Three-index conditions on a few orbitals: H₂NS⁻ with N–S at 2.7 Å, (6e, 6o)

The model geometry is Cs, with these bond lengths in Å: N–S 1.83; each N–H 1.02. Angles: H1–N–H2 102°, H1–N–S 105°. From there N–S is set to 2.7 Å, the pieces moving rigidly. H is the Coulomb Hamiltonian of 6 electrons in the 6 natural orbitals of a ¹A′ CASSCF/cc-pVDZ solution, with 10 inner orbitals (8 a′, 2 a″) kept full. This finite model is defined by its integrals in double precision, and its lower bounds say nothing about the continuum.

Orbitals (Cs labels; main atomic weights):
1 (a′): σ(N–H); N 2p 55%, H 1s 36%
2 (a″): σ(N–H); N 2p 57%, H 1s 41%
3 (a′): σ(N–S); N 2p 57%, S 3p 41%
4 (a′): σ*(N–S); S 3p 57%, N 2p 39%
5 (a′): σ*(N–H); H 1s 53%, N 2p 21%
6 (a″): σ*(N–H); H 1s 56%, N 2p 38%

The determinant Φ with occupations |222000⟩ lies at −453.0032 hartree. E is H's lowest singlet eigenvalue, in millihartree (mEh) from there, and −E will be called the correlation energy. On which orbitals must T1 and T2′ be imposed to mend the DQG lower bound?

Energy bounds are rounded outwards (lower ones down, upper ones up). The gaps and percentages that follow come from the printed numbers.

⟨H⟩ is linear in the one- and two-electron density matrices (the moments), so its minimum under conditions that every state obeys is a lower bound, here certified in interval arithmetic. The minimizing moments are called the optimum. With annihilators a, occupations n = a†a and their total N, ⟨B†B⟩ ≥ 0 for any linear combination B of monomials aa (D), a†a† (Q) or a†a (G). For aaa (T1) or a†aa (T2), the three-electron terms cancel in ⟨B†B + BB†⟩ ≥ 0. T2′ is ⟨B†B + CC†⟩ ≥ 0, where C is of type a†aa and B adds single annihilators to it. The moments are spin-invariant, and obey the sum rules ⟨X(N − 6)⟩ = ⟨XS_z⟩ = 0 for X = 1 or a†a.

Full CI (95 ¹A′ functions) gives a state Ψ with the leading weights |222000⟩ 0.835, |220200⟩ 0.137, |112011⟩ 0.0075, |202002⟩ 0.0045, |022020⟩ 0.0042, |121110⟩ 0.0031 and occupations 1.976, 1.974, 1.712, 0.288, 0.025, 0.024. Ψ proves E ≤ −128.574 and is numerically exact, so a lower bound's gap to that is its own slack. DQG gives E ≥ −134.22 in 0.06 s, a gap of 5.646 mEh, or 4.4% of the correlation energy.

Restricted to k orbitals, T1 and T2′ are matrices with one row for each operator, or k(2k² − k + 1) spin-adapted rows. The DQG optimum, with (uncertified) occupations 1.972, 1.972, 1.710, 0.290, 0.028, 0.028, violates them by over 10⁻⁵ on 8 of the 15 pairs, 20 of the 20 triples and 15 of the 15 quadruples of orbitals. An eigenvalue is the least value of a condition's mean square over B with coefficients of norm 1. Each line below adds the conditions on one of the most violated sets to DQG, or on all sets of a size at once, as separate matrices.
orbitals | rows | lowest eigenvalue | E ≥ | DQG gap closed
{3,5} | 14 | −0.0023 | −134.16 | 1.1%
{1,4} | 14 | −0.0010 | −134.21 | 0.2%
{3,5,6} | 48 | −0.0027 | −134.10 | 2.1%
{3,4,5} | 48 | −0.0025 | −134.05 | 3.0%
{2,3,5} | 48 | −0.0024 | −134.16 | 1.1%
{2,3,4,6} | 116 | −0.0085 | −133.27 | 17%
{1,3,4,5} | 116 | −0.0080 | −132.65 | 28%
{1,2,5,6} | 116 | −0.0044 | −133.05 | 21%
{3,4,5,6} | 116 | −0.0029 | −133.90 | 5.7%
all pairs | 210 | – | −134.09 | 2.3%
all triples | 960 | – | −133.29 | 16%
all quadruples | 1740 | – | −130.394 | 68%

Now grow the best of those quadruples, 1 [σ(N–H)], 3 [σ(N–S)], 4 [σ*(N–S)] and 5 [σ*(N–H)], by adding each time the orbital that exposes the lowest eigenvalue. The DQG optimum violates T1 on the set. Take B₁ = a₄↓a₄↑a₁↑ and B₂ = a₅↓a₄↑a₃↑ (braces are anticommutators).
rounded mean of | Ψ | DQG
{B₁†, B₁} = n₁↑n₄↑n₄↓ + (1−n₁↑)(1−n₄↑)(1−n₄↓) = 1 − n₁↑ − n₄↑ − n₄↓ + n₁↑n₄↑ + n₁↑n₄↓ + n₄↑n₄↓ | 0.1475 | 0.1477
{B₂†, B₂} = n₃↑n₄↑n₅↓ + (1−n₃↑)(1−n₄↑)(1−n₅↓) | 0.0014 | 0.0003
{B₁†, B₂} = [n₄↑ + (1−n₄↑)]a†₁↑a†₄↓a₅↓a₃↑ = a†₁↑a†₄↓a₅↓a₃↑ | −0.0104 | −0.0183
In the last column the cross term's size exceeds the Cauchy–Schwarz limit √(0.1477×0.0003) = 0.0067. For B = B₁ + 6B₂, ⟨B†B + BB†⟩ = 0.1477 + 36×0.0003 − 12×0.0183 = −0.0611, against 0.0731 in Ψ.
The DQG optimum violates T2′ on the set. Take B₁ = a†₃↓a₄↓a₁↑ and B₂ = a†₃↓a₅↓a₃↑.
rounded mean of | Ψ | DQG
{B₁†, B₁} = n₁↑(1−n₃↓)n₄↓ + (1−n₁↑)n₃↓(1−n₄↓) = n₃↓ − n₁↑n₃↓ + n₁↑n₄↓ − n₃↓n₄↓ | 0.1488 | 0.1476
{B₂†, B₂} = n₃↑(1−n₃↓)n₅↓ + (1−n₃↑)n₃↓(1−n₅↓) | 0.0027 | −0.0004
{B₁†, B₂} = [(1−n₃↓) + n₃↓]a†₁↑a†₄↓a₅↓a₃↑ = a†₁↑a†₄↓a₅↓a₃↑ | −0.0104 | −0.0183
The last column's −0.0004 for B₂ is already impossible, and the cross term makes it worse. For B = B₁ + 5B₂, ⟨B†B + BB†⟩ = 0.1476 − 25×0.0004 − 10×0.0183 = −0.0454, against 0.1123 in Ψ. With 116 rows on {1,3,4,5} (0.2 s), E ≥ −132.65: 28% of the DQG gap is closed.

Adding orbital 2 or 6 would expose an eigenvalue of −0.0024 or −0.0022, so 2 [σ(N–H)] is next. The previous optimum violates T1 on the enlarged set. Take B₁ = a₅↑a₂↓a₂↑ and B₂ = a₅↑a₁↓a₁↑.
rounded mean of | Ψ | optimum
{B₁†, B₁} = n₂↑n₂↓n₅↑ + (1−n₂↑)(1−n₂↓)(1−n₅↑) = 1 − n₂↑ − n₂↓ − n₅↑ + n₂↑n₂↓ + n₂↑n₅↑ + n₂↓n₅↑ | 0.0122 | 0.0130
{B₂†, B₂} = n₁↑n₁↓n₅↑ + (1−n₁↑)(1−n₁↓)(1−n₅↑) | 0.0018 | 0.0002
{B₁†, B₂} = [n₅↑ + (1−n₅↑)]a†₂↑a†₂↓a₁↓a₁↑ = a†₂↑a†₂↓a₁↓a₁↑ | 0.0041 | 0.0053
In the last column the cross term's size exceeds the Cauchy–Schwarz limit √(0.0130×0.0002) = 0.0016. For B = B₁ − 2B₂, ⟨B†B + BB†⟩ = 0.0130 + 4×0.0002 − 4×0.0053 = −0.0074, against 0.0030 in Ψ.
The previous optimum violates T2′ on the enlarged set. Take B₁ = a†₂↑a₄↑a₃↑ and B₂ = a†₂↓a₄↓a₃↑.
rounded mean of | Ψ | optimum
{B₁†, B₁} = (1−n₂↑)n₃↑n₄↑ + n₂↑(1−n₃↑)(1−n₄↑) = n₂↑ − n₂↑n₃↑ − n₂↑n₄↑ + n₃↑n₄↑ | 0.0013 | 0.0009
{B₂†, B₂} = (1−n₂↓)n₃↑n₄↓ + n₂↓(1−n₃↑)(1−n₄↓) | 0.0015 | 0.0004
{B₁†, B₂} = −[n₃↑ + (1−n₃↑)]a†₂↓a†₄↑a₄↓a₂↑ = −a†₂↓a†₄↑a₄↓a₂↑ | −0.0005 | −0.0012
In the last column the cross term's size exceeds the Cauchy–Schwarz limit √(0.0009×0.0004) = 0.0006. For B = B₁ + B₂, ⟨B†B + BB†⟩ = 0.0009 + 0.0004 − 2×0.0012 = −0.0011, against 0.0018 in Ψ. With 230 rows on {1,2,3,4,5} (0.3 s), E ≥ −131.85: 42% of the DQG gap is closed.

Orbital 6 [σ*(N–H)] comes last. The previous optimum violates T1 on the enlarged set. Take B₁ = a₅↓a₅↑a₂↑ and B₂ = a₆↓a₆↑a₂↑.
rounded mean of | Ψ | optimum
{B₁†, B₁} = n₂↑n₅↑n₅↓ + (1−n₂↑)(1−n₅↑)(1−n₅↓) = 1 − n₂↑ − n₅↑ − n₅↓ + n₂↑n₅↑ + n₂↑n₅↓ + n₅↑n₅↓ | 0.0121 | 0.0125
{B₂†, B₂} = n₂↑n₆↑n₆↓ + (1−n₂↑)(1−n₆↑)(1−n₆↓) | 0.0017 | 0.0007
{B₁†, B₂} = [n₂↑ + (1−n₂↑)]a†₅↑a†₅↓a₆↓a₆↑ = a†₅↑a†₅↓a₆↓a₆↑ | 0.0041 | 0.0059
In the last column the cross term's size exceeds the Cauchy–Schwarz limit √(0.0125×0.0007) = 0.0030. For B = B₁ − 2B₂, ⟨B†B + BB†⟩ = 0.0125 + 4×0.0007 − 4×0.0059 = −0.0083, against 0.0025 in Ψ.
The previous optimum violates T2′ on the enlarged set. Take B₁ = a†₆↓a₅↑a₂↑ and B₂ = a†₅↓a₆↑a₂↑.
rounded mean of | Ψ | optimum
{B₁†, B₁} = n₂↑n₅↑(1−n₆↓) + (1−n₂↑)(1−n₅↑)n₆↓ = n₆↓ + n₂↑n₅↑ − n₂↑n₆↓ − n₅↑n₆↓ | 0.0125 | 0.0131
{B₂†, B₂} = n₂↑(1−n₅↓)n₆↑ + (1−n₂↑)n₅↓(1−n₆↑) | 0.0020 | 0.0012
{B₁†, B₂} = −[n₂↑ + (1−n₂↑)]a†₅↑a†₅↓a₆↓a₆↑ = −a†₅↑a†₅↓a₆↓a₆↑ | −0.0041 | −0.0059
In the last column the cross term's size exceeds the Cauchy–Schwarz limit √(0.0131×0.0012) = 0.0040. For B = B₁ + 2B₂, ⟨B†B + BB†⟩ = 0.0131 + 4×0.0012 − 4×0.0059 = −0.0057, against 0.0041 in Ψ. With 402 rows on {1,2,3,4,5,6} (0.6 s), E ≥ −128.779: 96% of the DQG gap is closed, and 0.205 mEh (0.16% of the correlation energy) is left.

Leaving one orbital out loses part of the full gain, from DQG to T1 and T2′ on all orbitals:
orbital | occupation in Ψ | E ≥ | share of the full gain lost
1 [σ(N–H)] | 1.976 | −132.48 | 68%
2 [σ(N–H)] | 1.974 | −131.89 | 57%
3 [σ(N–S)] | 1.712 | −132.47 | 68%
4 [σ*(N–S)] | 0.288 | −132.49 | 68%
5 [σ*(N–H)] | 0.025 | −132.35 | 66%
6 [σ*(N–H)] | 0.024 | −131.85 | 56%